Lower bounds from spin-reflection positivity for an acyclic C₁₁H₁₃ radical in the extended Hubbard model

The molecule is C₁₁H₁₃, with the SMILES [CH2]C(C=C)=CC=CC=CC=C. Its 11 carbons, numbered in that order, have one π orbital each, and the 10 bonds are 1–2–3–4, 5–6–…–11 and 2–5. The Hamiltonian is H = −t Σ hᵢⱼ + U Σ nᵢ↑nᵢ↓ + V Σ (nᵢ − 1)(nⱼ − 1), where hᵢⱼ = Σσ (c†ᵢσ cⱼσ + h.c.) hops along a bond. Here t = 1, U = 4 and V = 1 on the bonds, so energies are in units of t.

E(M) is the lowest energy of this finite lattice model with 11 π electrons and Sᶻ = M, that is, with total spin at least M. We certify these energies and the spin gap.

Bounds are rounded outwards (lower ones down, upper ones up), unless marked ≈. Differences and percentages come from the printed numbers.

Atoms 1, 3, 5, 7, 9 and 11 form one sublattice, against five in the other, and we start from half the difference, M = 1/2. Exchange particles and holes for the down spins, with a sign on one sublattice. A state becomes a 462×462 matrix W, indexed by the occupations a of six up electrons and b of six down holes. H acts as L(W) = TW + WT + D∘W, where T is the spinless hopping, ∘ multiplies entries, and D(a, b) = ½Σᵢⱼ Vᵢⱼ(aᵢ − bᵢ)(aⱼ − bⱼ) with Vᵢᵢ = 4. Moving one electron from atom 1 to 2 costs D = 4 − 1 = 3. The matrix V has no eigenvalue below 1.98, so the cross term −a·Vb is minus a Gram matrix.

Replacing a Hermitian W by |W| can't raise that term and changes no other, so some lowest state has W₀ ⪰ 0 (Lieb). If W ≻ 0 and L(W) ⪰ eW, then E(1/2) tr(W₀W) = tr(W₀L(W)) ≥ e tr(W₀W). This matrix form of Barta's bound needs only 462×462 factorizations for 213,444 amplitudes. The Hückel levels are ±2.011, ±1.769, ±1.342, ±0.850, ±0.551 and 0. W = 1 has L(W) = 2T, so the lowest six give e ≈ 2×(−6.523) = −13.046. The best determinant found gives −5.82335 and a converged Lanczos vector −6.90009. Errors below are measured from the latter, as shares of the correlation energy between the two, 1.07674.

The matrix exp(−βT) is a projected spin-density-wave state, and multiplying its entries by exp(−gD), a Jastrow factor, keeps it positive. With tr W² = 1 and δ = 10⁻⁷ added to the diagonal, the largest e and the Rayleigh quotient bracket E(1/2) (a dash is below −100):

β | g = 0 | g = 0.05 | g = 0.1 | g = 0.2 | g = 0.3
0.3 | [−9.0, −4.6] | [−9.4, −4.2] | [−9.8, −3.8] | [−10.5, −3.0] | [−11.0, −2.3]
0.5 | [−9.5, −5.8] | [−8.2, −5.6] | [−8.5, −5.3] | [−9.3, −4.5] | [−10.1, −3.6]
0.7 | [−31, −6.08] | [−11.7, −6.18] | [−7.72, −6.07] | [−8.5, −5.4] | [−9.4, −4.5]
1.5 | [–, −5.3] | [−50, −6.03] | [−21, −6.48] | [−8.2, −6.68] | [−8.4, −6.17]
3 | [–, −4.6] | [−69, −5.5] | [−32, −6.15] | [−15.6, −6.69] | [−11.5, −6.46]
10 | [–, −4.4] | [−83, −5.3] | [−48, −5.96] | [−28, −6.57] | [−22, −6.42]

The best lower bound here, at β = 0.7 and g = 0.1, errs by 76%, and the best upper bound, at β = 3 and g = 0.2, by 20%. The latter state's own lower bound is worse than that of W = 1. Lanczos vectors grown from W = 1 needn't be positive, so δ is tuned for their lower bounds.

steps | least eigenvalue of W | δ | E(1/2) ≥ | error | E(1/2) ≤ | error
4 | −0.03 | 0.1 | −9.28 | 221% | −5.714 | 110%
8 | −0.01 | 0.1 | −8.50 | 149% | −6.708 | 18%
12 | −0.01 | 0.1 | −10.17 | 304% | −6.866 | 3.2%
16 | −0.004 | 0.1 | −10.03 | 291% | −6.8952 | 0.45%
24 | −10⁻⁴ | 0.001 | −8.21 | 122% | −6.90003 | 0.0056%
32 | −2×10⁻⁵ | 10⁻⁴ | −7.41 | 47% | −6.90008 | 0.00093%

After 105 Lanczos steps, W's eigenvalues begin 0.766, 0.286, 0.253, 0.218 and 0.185, and four of the 462 are below 10⁻⁷. With δ = 10⁻⁹ it proves −6.90010 ≤ E(1/2) ≤ −6.90009, in 3.0 s. Other sectors go the same way.

M | size of W | free electrons | E(M) ≥ | E(M) ≤ | E(M) − E(M − 1)
1/2 | 462 | −13.046 | −6.9001 | −6.9000 | –
3/2 | 330 | −11.944 | −6.2607 | −6.2606 | [0.6393, 0.6395]
5/2 | 165 | −10.244 | −5.3642 | −5.3641 | [0.8964, 0.8966]
7/2 | 55 | −7.560 | −3.8995 | −3.8994 | [1.4646, 1.4648]
9/2 | 11 | −4.022 | −2.0794 | −2.0793 | [1.8200, 1.8202]
11/2 | 1 | 0.000 | 0.0000 | 0.0000 | [2.0793, 2.0794]

So the ground state is a doublet, and the lowest state of higher spin is 0.6393 to 0.6395 above it, against 1.102 for free electrons.